14 spin-polarized electrons on Haldane's sphere at 2l = 22 with V₁ and V₃ repulsion

N = 14 spin-polarized electrons share the 23 orbitals of one Landau level on a sphere, a finite shell with l = 11. That is one flux quantum above the value 2l = (3/2) N of the conjugate Laughlin ν = 2/3 state. With n_m the number of pairs of angular momentum 2l − m (m odd), and Haldane's pseudopotentials V_m as coefficients,
H = n₁ + 0.5 n₃.
Bound the ground-state energy E.

Bounds are rounded outwards (lower ones down, upper ones up), and the certificate's constant down. Gaps come from the printed numbers, and the shares of the excess are rounded to sum to 100%.

The 11 numbers n_m ≥ 0 sum to 91. Spread evenly over the pair states they give 22.48, the mean energy of all 817,190 states. The occupations 01111110000001111111100 of the L_z orbitals give E ≤ 19.58. An unrestricted determinant (0.2 s) gives E ≤ 19.40. The best vector in 20,094 occupation states (3 s) gives E ≤ 18.57. Gaps to the best upper bound are given as shares of the 3.91 gained below that mean.

Minimizing ⟨H⟩ over mean n_m, under conditions that every state obeys, bounds E from below. The rank-k density multipole has the square G_k = 14 + 2 Σ R_k(m) n_m ≥ 0, where the 6j symbol in R_k(m) = 23(−1)^m{11 11 22−m; 11 11 k} makes it a polynomial in x = (22 − m)(23 − m)/264 − 1: R₁ = x, R₂ = (264 x² + x − 88)/175. The nine holes form h_m = n_m − (5/23) w_m ≥ 0 pairs in a channel of w_m states, so n₁ ≥ 215/23, n₃ ≥ 195/23, n₅ ≥ 175/23 and so on.
The G_k with k ≤ 1 leave the bound at the trivial 0.
With G₁ and G₂ alone, the minimum 5.36 has n₁ ≈ 5.36, n₅ ≈ 64.24 and n₂₁ ≈ 21.40, where R₂ ≈ 0.350, −0.464, 0.977 and G₁ = G₂ = 0. Dually, with rounded multipliers, every V_m ≥ 0.1703 + 0.8057 R₁ + 0.6438 R₂, and Σ R_k n_m ≥ −7, so E ≥ 91·0.1703 − 7·1.4495 ≥ 5.35.
With G₁, …, G₃ alone, the minimum 12.97 has n₁ ≈ 12.98, n₅ ≈ 44.82, n₁₃ ≈ 17.85 and n₁₅ ≈ 15.36, where R₃ ≈ −0.054, −0.241, 0.281, −0.034 and G₁ = G₂ = G₃ = 0. Dually, again with rounded multipliers, every V_m ≥ 0.2697 + 0.6882 R₁ + 0.6589 R₂ + 0.3059 R₃, so E ≥ 91·0.2697 − 7·1.6530 ≥ 12.97.
With G₁, …, G₆ alone, the minimum 13.20 has n₁ ≈ 13.21, n₅ ≈ 43.84, n₁₃ ≈ 28.25, n₁₅ ≈ 1.94 and n₂₁ ≈ 3.76, where R₆ ≈ −0.443, −0.107, 0.038, −0.369, 0.841 and G₁ = G₂ = G₃ = G₆ = 0.
With G₁, …, G₈ alone, the minimum 15.72 has n₁ ≈ 13.00, n₃ ≈ 5.46, n₅ ≈ 30.10, n₉ ≈ 22.09, n₁₅ ≈ 14.18, n₁₇ ≈ 2.14 and n₂₁ ≈ 4.04, where R₈ ≈ −0.225, −0.060, −0.081, −0.217, 0.099, −0.402, 0.727 and G₁ = G₂ = G₃ = G₆ = G₇ = G₈ = 0.
Each row gives the bound, and the multipole that its minimum violates most, both from unrounded n_m.
conditions | E ≥ | gap | worst multipole | time
G_k, k ≤ 1 | 0.00 | 475% | G₂ = −75 | <1 ms
G_k, k ≤ 2 | 5.36 | 338% | G₇ = −64 | <1 ms
G_k, k ≤ 3 | 12.97 | 143% | G₇ = −29 | <1 ms
G_k, k ≤ 4 | 12.97 | 143% | G₇ = −29 | <1 ms
G_k, k ≤ 5 | 12.97 | 143% | G₇ = −29 | 1 ms
G_k, k ≤ 6 | 13.20 | 137% | G₇ = −44 | 1 ms
G_k, k ≤ 8 | 15.72 | 73% | G₁₂ = −11 | 3 ms
G_k, k ≤ 10 | 15.72 | 73% | G₁₂ = −11 | 3 ms
G_k, k ≤ 12 | 15.90 | 68% | G₁₃ = −9.4 | 3 ms
G_k, k ≤ 16 | 16.10 | 63% | G₁₇ = −0.99 | 4 ms
G_k, k ≤ 20 | 16.13 | 62% | all ≥ 0 | 5 ms
all G_k, holes | 16.45 | 54% | all ≥ 0 | 9 ms

A rounded certificate for the full linear program subtracts
0.3513 G₁ + 0.2963 G₂ + 0.1171 G₃ + 0.0273 G₆ + 0.0219 G₇ + 0.0249 G₁₂ + 0.0666 G₁₃ + 0.0504 G₁₄ + 0.099 h₃ + 0.012 h₂₁
from H, leaving the constant −12.5341 and pair energies ≥ 0.3184. So E ≥ 91·0.3184 − 12.5341 ≥ 16.44. The best trial state's excess of 2.13 over that sits, by unrounded values, in G₃ (20%), G₂ (20%), h₃ (20%), G₁₃ (11%), G₁₄ (8%) and G₆ (8%), with the other 13% in smaller terms. The unrounded certificate, which isn't printed, proves the stronger 16.45.

For cubic O, O†O + OO† has no three-body part, so it constrains the n_m too. Its positivity for O = a†a†a† (T1: 29 blocks up to 4×4, 60 ms) gives 16.88 (gap 43%). Adding O = a†a†a (T2: 33 blocks up to 11×11, 0.1 s) gives 17.90 (gap 17%). In all, 17.90 ≤ E ≤ 18.57, with the lower bound from the run with T2, whose own certificate isn't printed.

The mean n_m for m ≤ 19 at each optimum, and the structure factor from all the unrounded n_m (uncertified):
m | x | spread evenly | linear program | + T1, T2 | best trial
1 | 0.75 | 15.47 | 12.21 | 12.37 | 12.21
3 | 0.44 | 14.03 | 8.48 | 11.07 | 12.71
5 | 0.16 | 12.59 | 24.44 | 18.55 | 16.78
7 | −0.09 | 11.15 | 9.96 | 11.98 | 11.52
9 | −0.31 | 9.71 | 8.72 | 9.65 | 9.32
11 | −0.50 | 8.27 | 6.09 | 7.42 | 7.93
13 | −0.66 | 6.83 | 5.89 | 5.61 | 6.58
15 | −0.79 | 5.40 | 5.94 | 5.10 | 5.63
17 | −0.89 | 3.96 | 4.73 | 4.59 | 4.41
19 | −0.95 | 2.52 | 3.89 | 3.21 | 2.77
G_k/14 for k = 1, …, 12, linear program: 0, 0, 0, 1.33, 1.09, 0, 0, 0.30, 1.16, 1.12, 0.77, 0.
+ T1, T2: 0.001, 0.06, 0.17, 1.17, 0.66, 0.33, 0.27, 0.45, 0.79, 0.78, 0.54, 0.32.
Best trial: 0.01, 0.10, 0.27, 0.84, 0.78, 0.43, 0.37, 0.48, 0.67, 0.64, 0.47, 0.33.

With the same H and other fluxes:
2l | E ≥ | E ≤
20 | 20.61 | 21.19
21 | 19.19 | 19.78
22 | 17.90 | 18.57
23 | 16.71 | 17.29
The cusp E(21) + E(23) − 2E(22) lies between −1.24 and 1.27, which leaves its sign open.